Three-index conditions on a few orbitals: the H₆²⁺ ladder at 3 Å, (4e, 6o)

The 6 protons form a 2 × 3 square grid, numbered row by row, with the spacing 3 Å. H is the Coulomb Hamiltonian of 4 electrons in all 6 orbitals of STO-6G, taken as natural orbitals of the lowest ¹B₃g. This finite model is defined by its integrals in double precision, and its lower bounds say nothing about the continuum.

Orbitals (D2h labels; main atomic weights):
1 (ag): σ; H1/H3/H4/H6 1s 51%, H2/H5 1s 49%
2 (b₁u): σ*
3 (b₂u): σ
4 (ag): mixed; H2/H5 1s 51%, H1/H3/H4/H6 1s 49%
5 (b₃g), 6 (b₁u): σ*

The determinant Φ with occupations |202000⟩ lies at −1.3941 hartree. E is H's lowest singlet eigenvalue, in millihartree (mEh) from there, and −E will be called the correlation energy. On which orbitals must T1 and T2′ be imposed to mend the DQG lower bound?

Energy bounds are rounded outwards (lower ones down, upper ones up). The gaps and percentages that follow come from the printed numbers.

⟨H⟩ is linear in the one- and two-electron density matrices (the moments), so its minimum under conditions that every state obeys is a lower bound, here certified in interval arithmetic. The minimizing moments are called the optimum. With annihilators a, occupations n = a†a and their total N, ⟨B†B⟩ ≥ 0 for any linear combination B of monomials aa (D), a†a† (Q) or a†a (G). For aaa (T1) or a†aa (T2), the three-electron terms cancel in ⟨B†B + BB†⟩ ≥ 0. T2′ is ⟨B†B + CC†⟩ ≥ 0, where C is of type a†aa and B adds single annihilators to it. The moments are spin-invariant, and obey the sum rules ⟨X(N − 4)⟩ = ⟨XS_z⟩ = 0 for X = 1 or a†a.

Full CI (24 ¹B₃g functions) gives a state Ψ with the leading weights |211000⟩ 0.460, |011200⟩ 0.264, |111100⟩ 0.239, |110011⟩ 0.013, |010111⟩ 0.0087, |011020⟩ 0.0041 and occupations 1.180, 0.991, 0.980, 0.783, 0.039, 0.026. By symmetry Φ has no weight in it, so the correlation energy here includes a change of configuration. Another singlet lies only about 0.21 mEh higher, so an optimum may resemble a mixture of states more than Ψ. Ψ proves E ≤ −427.95 and is numerically exact, so a lower bound's gap to that is its own slack. DQG gives E ≥ −439.76 in 0.08 s, a gap of 11.81 mEh, or 2.8% of the correlation energy.

Restricted to k orbitals, T1 and T2′ are matrices with one row for each operator, or k(2k² − k + 1) spin-adapted rows. The DQG optimum, with (uncertified) occupations 1.190, 0.742, 0.904, 0.604, 0.278, 0.281, violates them by over 10⁻⁵ on 0 of the 15 pairs, 4 of the 20 triples and 11 of the 15 quadruples of orbitals. An eigenvalue is the least value of a condition's mean square over B with coefficients of norm 1. Each line below adds the conditions on one of the most violated sets to DQG, or on all sets of a size at once, as separate matrices.
orbitals | rows | lowest eigenvalue | E ≥ | DQG gap closed
{1,2,4} | 48 | −0.095 | −439.65 | 0.9%
{1,2,6} | 48 | −0.083 | −439.71 | 0.4%
{1,2,3} | 48 | −0.0060 | −439.76 | 0%
{1,2,4,6} | 116 | −0.15 | −438.66 | 9.3%
{1,2,3,6} | 116 | −0.11 | −439.67 | 0.8%
{1,2,3,4} | 116 | −0.10 | −439.60 | 1.4%
{1,2,4,5} | 116 | −0.097 | −439.64 | 1.0%
all pairs | 210 | – | −439.76 | 0%
all triples | 960 | – | −439.64 | 1.0%
all quadruples | 1740 | – | −438.66 | 9.3%

Now grow the best of those quadruples, 1 [σ], 2 [σ*], 4 [mixed] and 6 [σ*], by adding each time the orbital that exposes the lowest eigenvalue. The DQG optimum violates T1 on the set. Take B₁ = a₄↑a₂↓a₂↑, B₂ = a₄↓a₄↑a₁↑ and B₃ = a₄↑a₁↓a₁↑ (braces are anticommutators).
rounded mean of | Ψ | DQG
{B₁†, B₁} = n₂↑n₂↓n₄↑ + (1−n₂↑)(1−n₂↓)(1−n₄↑) = 1 − n₂↑ − n₂↓ − n₄↑ + n₂↑n₂↓ + n₂↑n₄↑ + n₂↓n₄↑ | 0.006 | 0.309
{B₂†, B₂} = n₁↑n₄↑n₄↓ + (1−n₁↑)(1−n₄↑)(1−n₄↓) | 0.014 | 0.117
{B₃†, B₃} = n₁↑n₁↓n₄↑ + (1−n₁↑)(1−n₁↓)(1−n₄↑) | 0.012 | 0.081
{B₁†, B₂} = −[n₄↑ + (1−n₄↑)]a†₂↑a†₂↓a₄↓a₁↑ = −a†₂↑a†₂↓a₄↓a₁↑ | 0.001 | 0.068
{B₁†, B₃} = [n₄↑ + (1−n₄↑)]a†₂↑a†₂↓a₁↓a₁↑ = a†₂↑a†₂↓a₁↓a₁↑ | 0.000 | −0.156
{B₂†, B₃} = −[n₁↑n₄↑ − (1−n₁↑)(1−n₄↑)]a†₄↓a₁↓ = (1 − n₁↑ − n₄↑)a†₄↓a₁↓ | 0.005 | 0.031
For B = B₁ − B₂ + 2B₃, the last column gives ⟨B†B + BB†⟩ = 0.309 + 0.117 + 4×0.081 − 2×0.068 − 4×0.156 − 4×0.031 = −0.134, against 0.046 in Ψ.
The DQG optimum violates T2′ on the set. Take B₁ = a†₂↓a₆↑a₄↑, B₂ = a†₂↓a₆↑a₁↑, B₃ = a†₄↓a₆↑a₂↑ and B₄ = a†₆↓a₆↑a₄↑.
rounded mean of | Ψ | DQG
{B₁†, B₁} = (1−n₂↓)n₄↑n₆↑ + n₂↓(1−n₄↑)(1−n₆↑) = n₂↓ − n₂↓n₄↑ − n₂↓n₆↑ + n₄↑n₆↑ | 0.250 | 0.206
{B₂†, B₂} = n₁↑(1−n₂↓)n₆↑ + (1−n₁↑)n₂↓(1−n₆↑) | 0.161 | 0.173
{B₃†, B₃} = n₂↑(1−n₄↓)n₆↑ + (1−n₂↑)n₄↓(1−n₆↑) | 0.152 | 0.137
{B₄†, B₄} = n₄↑n₆↑(1−n₆↓) + (1−n₄↑)(1−n₆↑)n₆↓ | 0.012 | 0.075
{B₁†, B₂} = [(1−n₂↓)n₆↑ − n₂↓(1−n₆↑)]a†₄↑a₁↑ = −(n₂↓ − n₆↑)a†₄↑a₁↑ | 0.121 | 0.130
{B₁†, B₃} = −[n₆↑ + (1−n₆↑)]a†₄↑a†₄↓a₂↓a₂↑ = −a†₄↑a†₄↓a₂↓a₂↑ | 0.000 | −0.066
{B₁†, B₄} = −[n₄↑n₆↑ − (1−n₄↑)(1−n₆↑)]a†₆↓a₂↓ = (1 − n₄↑ − n₆↑)a†₆↓a₂↓ | 0.000 | −0.057
{B₂†, B₃} = −[n₆↑ + (1−n₆↑)]a†₁↑a†₄↓a₂↓a₂↑ = −a†₁↑a†₄↓a₂↓a₂↑ | 0.001 | 0.068
{B₂†, B₄} = [n₆↑ + (1−n₆↑)]a†₁↑a†₆↓a₄↑a₂↓ = a†₁↑a†₆↓a₄↑a₂↓ | −0.004 | −0.058
{B₃†, B₄} = −[n₆↑ + (1−n₆↑)]a†₂↑a†₆↓a₄↓a₄↑ = −a†₂↑a†₆↓a₄↓a₄↑ | −0.004 | 0.052
For B = B₁ − 2B₂ + 2B₃ − B₄, the last column gives ⟨B†B + BB†⟩ = 0.206 + 4×0.173 + 4×0.137 + 0.075 − 4×0.130 − 4×0.066 + 2×0.057 − 8×0.068 − 4×0.058 − 4×0.052 = −0.133, against 1.022 in Ψ. With 116 rows on {1,2,4,6} (0.1 s), E ≥ −438.66: 9.3% of the DQG gap is closed.

Adding orbital 3 or 5 would expose an eigenvalue of −0.027 or −0.015, so 3 [σ] is next. The previous optimum violates T2′ on the enlarged set. Take B₁ = a†₂↓a₄↑a₂↑, B₂ = a†₃↓a₄↑a₃↑, B₃ = a†₆↓a₄↑a₂↑ and B₄ = a†₄↓a₄↑a₁↑.
rounded mean of | Ψ | optimum
{B₁†, B₁} = n₂↑(1−n₂↓)n₄↑ + (1−n₂↑)n₂↓(1−n₄↑) = n₂↓ − n₂↑n₂↓ + n₂↑n₄↑ − n₂↓n₄↑ | 0.4036 | 0.2048
{B₂†, B₂} = n₃↑(1−n₃↓)n₄↑ + (1−n₃↑)n₃↓(1−n₄↑) | 0.4177 | 0.1950
{B₃†, B₃} = n₂↑n₄↑(1−n₆↓) + (1−n₂↑)(1−n₄↑)n₆↓ | 0.1501 | 0.1135
{B₄†, B₄} = n₁↑n₄↑(1−n₄↓) + (1−n₁↑)(1−n₄↑)n₄↓ | 0.1648 | 0.0852
{B₁†, B₂} = [n₄↑ + (1−n₄↑)]a†₂↑a†₃↓a₃↑a₂↓ = a†₂↑a†₃↓a₃↑a₂↓ | −0.3259 | −0.1117
{B₁†, B₃} = −[n₂↑n₄↑ − (1−n₂↑)(1−n₄↑)]a†₆↓a₂↓ = (1 − n₂↑ − n₄↑)a†₆↓a₂↓ | −0.0012 | −0.0694
{B₁†, B₄} = −[n₄↑ + (1−n₄↑)]a†₂↑a†₄↓a₂↓a₁↑ = −a†₂↑a†₄↓a₂↓a₁↑ | 0.2392 | 0.0636
{B₂†, B₃} = −[n₄↑ + (1−n₄↑)]a†₃↑a†₆↓a₃↓a₂↑ = −a†₃↑a†₆↓a₃↓a₂↑ | −0.0099 | −0.0351
{B₂†, B₄} = −[n₄↑ + (1−n₄↑)]a†₃↑a†₄↓a₃↓a₁↑ = −a†₃↑a†₄↓a₃↓a₁↑ | −0.2365 | −0.0942
{B₃†, B₄} = −[n₄↑ + (1−n₄↑)]a†₂↑a†₄↓a₆↓a₁↑ = −a†₂↑a†₄↓a₆↓a₁↑ | −0.0032 | −0.0428
For B = B₁ + 2B₂ + 2B₃ + 2B₄, the last column gives ⟨B†B + BB†⟩ = 0.2048 + 4×0.1950 + 4×0.1135 + 4×0.0852 − 4×0.1117 − 4×0.0694 + 4×0.0636 − 8×0.0351 − 8×0.0942 − 8×0.0428 = −0.0672, against 0.9856 in Ψ. With 230 rows on {1,2,3,4,6} (0.2 s), E ≥ −438.19: 13% of the DQG gap is closed.

Orbital 5 [σ*] comes last. The previous optimum violates T2′ on the enlarged set. Take B₁ = a†₃↓a₄↑a₁↑, B₂ = a†₅↓a₄↑a₂↑ and B₃ = a†₄↓a₄↑a₃↑.
rounded mean of | Ψ | optimum
{B₁†, B₁} = n₁↑(1−n₃↓)n₄↑ + (1−n₁↑)n₃↓(1−n₄↑) = n₃↓ − n₁↑n₃↓ + n₁↑n₄↑ − n₃↓n₄↑ | 0.0062 | 0.1451
{B₂†, B₂} = n₂↑n₄↑(1−n₅↓) + (1−n₂↑)(1−n₄↑)n₅↓ | 0.1500 | 0.1048
{B₃†, B₃} = n₃↑n₄↑(1−n₄↓) + (1−n₃↑)(1−n₄↑)n₄↓ | 0.0596 | 0.0694
{B₁†, B₂} = −[n₄↑ + (1−n₄↑)]a†₁↑a†₅↓a₃↓a₂↑ = −a†₁↑a†₅↓a₃↓a₂↑ | −0.0056 | 0.0423
{B₁†, B₃} = −[n₄↑ + (1−n₄↑)]a†₁↑a†₄↓a₃↓a₃↑ = −a†₁↑a†₄↓a₃↓a₃↑ | −0.0013 | −0.0693
{B₂†, B₃} = −[n₄↑ + (1−n₄↑)]a†₂↑a†₄↓a₅↓a₃↑ = −a†₂↑a†₄↓a₅↓a₃↑ | 0.0199 | 0.0457
For B = 2B₁ − 2B₂ + 3B₃, the last column gives ⟨B†B + BB†⟩ = 4×0.1451 + 4×0.1048 + 9×0.0694 − 8×0.0423 − 12×0.0693 − 12×0.0457 = −0.0942, against 0.9516 in Ψ. With 402 rows on {1,2,3,4,5,6} (0.3 s), E ≥ −431.02: 74% of the DQG gap is closed, and 3.07 mEh (0.72% of the correlation energy) is left.

Leaving one orbital out loses part of the full gain, from DQG to T1 and T2′ on all orbitals:
orbital | occupation in Ψ | E ≥ | share of the full gain lost
1 [σ] | 1.180 | −439.69 | 99.2%
2 [σ*] | 0.991 | −439.42 | 96%
3 [σ] | 0.980 | −438.30 | 83%
4 [mixed] | 0.783 | −439.32 | 95%
5 [σ*] | 0.039 | −438.19 | 82%
6 [σ*] | 0.026 | −438.07 | 81%